A ground-state bootstrap for a spin-½ chain with XIZ, ZIX, XXX and Z terms

Each site n ∈ ℤ has a spin ½, with Pauli matrices Xₙ, Yₙ, Zₙ, and

H = Σₙ [XₙZₙ₊₂ + ZₙXₙ₊₂ + 1.5 (XₙXₙ₊₁Xₙ₊₂ + Zₙ)].

Without a trial state, bound ⟨YₙYₙ₊₂⟩ and the energy per site, e, in every translation-invariant ground state.

Bounds are rounded outwards (lower ones down, upper ones up). Widths and percentages come from the printed bounds.

A ground state is stationary and no local operator A can lower its energy, so ⟨[H, A]⟩ = 0 and ⟨A†[H, A]⟩ ≥ 0. Here

[H, Xₙ] = 2i(1.5Yₙ + Xₙ₋₂Yₙ + YₙXₙ₊₂),
[H, Yₙ] = 2i(−1.5Xₙ − Xₙ₋₂Xₙ + Zₙ₋₂Zₙ − XₙXₙ₊₂ + ZₙZₙ₊₂ + 1.5Xₙ₋₂Xₙ₋₁Zₙ + 1.5Xₙ₋₁ZₙXₙ₊₁ + 1.5ZₙXₙ₊₁Xₙ₊₂),
[H, Zₙ] = 2i(−Zₙ₋₂Yₙ − YₙZₙ₊₂ − 1.5Xₙ₋₂Xₙ₋₁Yₙ − 1.5Xₙ₋₁YₙXₙ₊₁ − 1.5YₙXₙ₊₁Xₙ₊₂).

A semidefinite program over locally translation-invariant density matrices on four spins gives only ⟨YₙYₙ₊₂⟩ ≥ −1. Each line adds one equation, or the real part of one inequality, rescaled and with its strings translated to the origin. It was picked for its gain and brevity, from up to 12 violated ones tried at that step. Its value at the previous optimum and the program's new bound follow.
- A = 3X₁ − iY₁: ⟨24X₁ + 30Z₁ + 22X₁Z₃ + 22Z₁X₃ + 9X₁X₂X₃⟩ ≤ −18 (was 0.00), and now ⟨YₙYₙ₊₂⟩ ≥ −0.888.
- A = Z₁ + Z₁X₂: ⟨3Z₁ + 6X₁X₂ + 6X₁X₃ + 6X₁Z₃ + 6Z₁X₃ + 18X₁X₂X₃ + 4X₁X₂Z₃ + 4Z₁X₃X₄ + 6X₁X₂X₃X₄⟩ ≤ 0 (was 5.42), and now ⟨YₙYₙ₊₂⟩ ≥ −0.845.
- A = Y₁: ⟨3X₁ + 4X₁X₃ − 4Z₁Z₃ − 3X₁X₂Z₃ − 3X₁Z₂X₃ − 3Z₁X₂X₃⟩ = 0 (was −0.32), and now ⟨YₙYₙ₊₂⟩ ≥ −0.839.
- A = X₁Z₂ + Z₁X₂ − 2Z₁Z₂: ⟨6X₁ + 3Z₁ + 8X₁X₃ + 12X₁Z₃ + 12Z₁X₃ + 8Z₁Z₃ + 21X₁X₂X₃ − 6X₁Z₂X₃ − 3X₁Z₂Z₃ − 3Z₁Z₂X₃⟩ ≤ 0 (was 2.10), and now ⟨YₙYₙ₊₂⟩ ≥ −0.834.

Starting afresh from e ≤ 2.785:
- A = Y₁Y₂: ⟨3Z₁ + 4X₁Z₃ + 4Z₁X₃ + 3X₁X₂X₃⟩ ≤ 0 (was 8.25), and now e ≤ 0.840.
- A = X₁Y₂ + 2Y₁X₂: ⟨54Z₁ + 8X₁Z₂ + 8Z₁X₂ + 30X₁Z₃ + 30Z₁X₃ + 8X₁Z₄ + 8Z₁X₄ + 45X₁X₂X₃ − 12X₁Y₂Y₃ − 12Y₁Y₂X₃⟩ ≤ 0 (was 29.13), and now e ≤ 0.557.
- A = 2Y₁ − iZ₁: ⟨28Z₁ + 24X₁X₂ + 12X₁X₃ + 18X₁Z₃ + 18Z₁X₃ + 45X₁X₂X₃⟩ ≤ 0 (was 33.39), and now e ≤ 0.367.
The short conditions tried left ⟨YₙYₙ₊₂⟩ ≤ 1 almost or wholly unchanged.

The state may be averaged over complex conjugation and over the Pauli strings that commute with H, which settles many equations. With the remaining ones that fit the window (for single strings A within it), and the inequalities of all A on k adjacent spins, the bounds are as follows. Widths are those of e, relative to the estimate |e| ≈ 2.42737 from the trial state below.

spins | k | equations | ⟨YₙYₙ₊₂⟩ | e | width / |e| | time
3 | 1 | 1 | −0.883 to 1 | −2.911 to −0.348 | 106% | 0.07 s
4 | 2 | 5 | −0.548 to 0.988 | −2.667 to −0.533 | 88% | 0.2 s
5 | 3 | 22 | −0.158 to 0.396 | −2.5152 to −1.119 | 58% | 2 s
6 | 3 | 92 | −0.110 to 0.346 | −2.476 to −1.140 | 55% | 28 s

A matrix-product state of bond dimension 32 has ⟨YₙYₙ₊₂⟩ = 0.2549 and proves e ≤ −2.42737. On five spins:

conditions | ⟨YₙYₙ₊₂⟩
equations only | −0.842 to 1
equations, k = 1 | −0.613 to 0.764
equations, k = 2 | −0.463 to 0.696
equations, k = 3 | −0.158 to 0.396
e ≤ −2.42737 only | 0.131 to 0.427
equations, k = 3, e ≤ −2.42737 | 0.187 to 0.342

The interval from commutators, of width 0.554, is 1.9 times wider than the one from the trial energy, of width 0.296. On five spins positivity alone gives e ≥ −2.5204, and commutators raise that to −2.5152, closing about 6% of its gap to −2.42737. Without a trial state, the best bounds are −0.110 ≤ ⟨YₙYₙ₊₂⟩ ≤ 0.346 and −2.476 ≤ e ≤ −1.140. They come from the first table's row for six spins. The programs' certificates are not printed.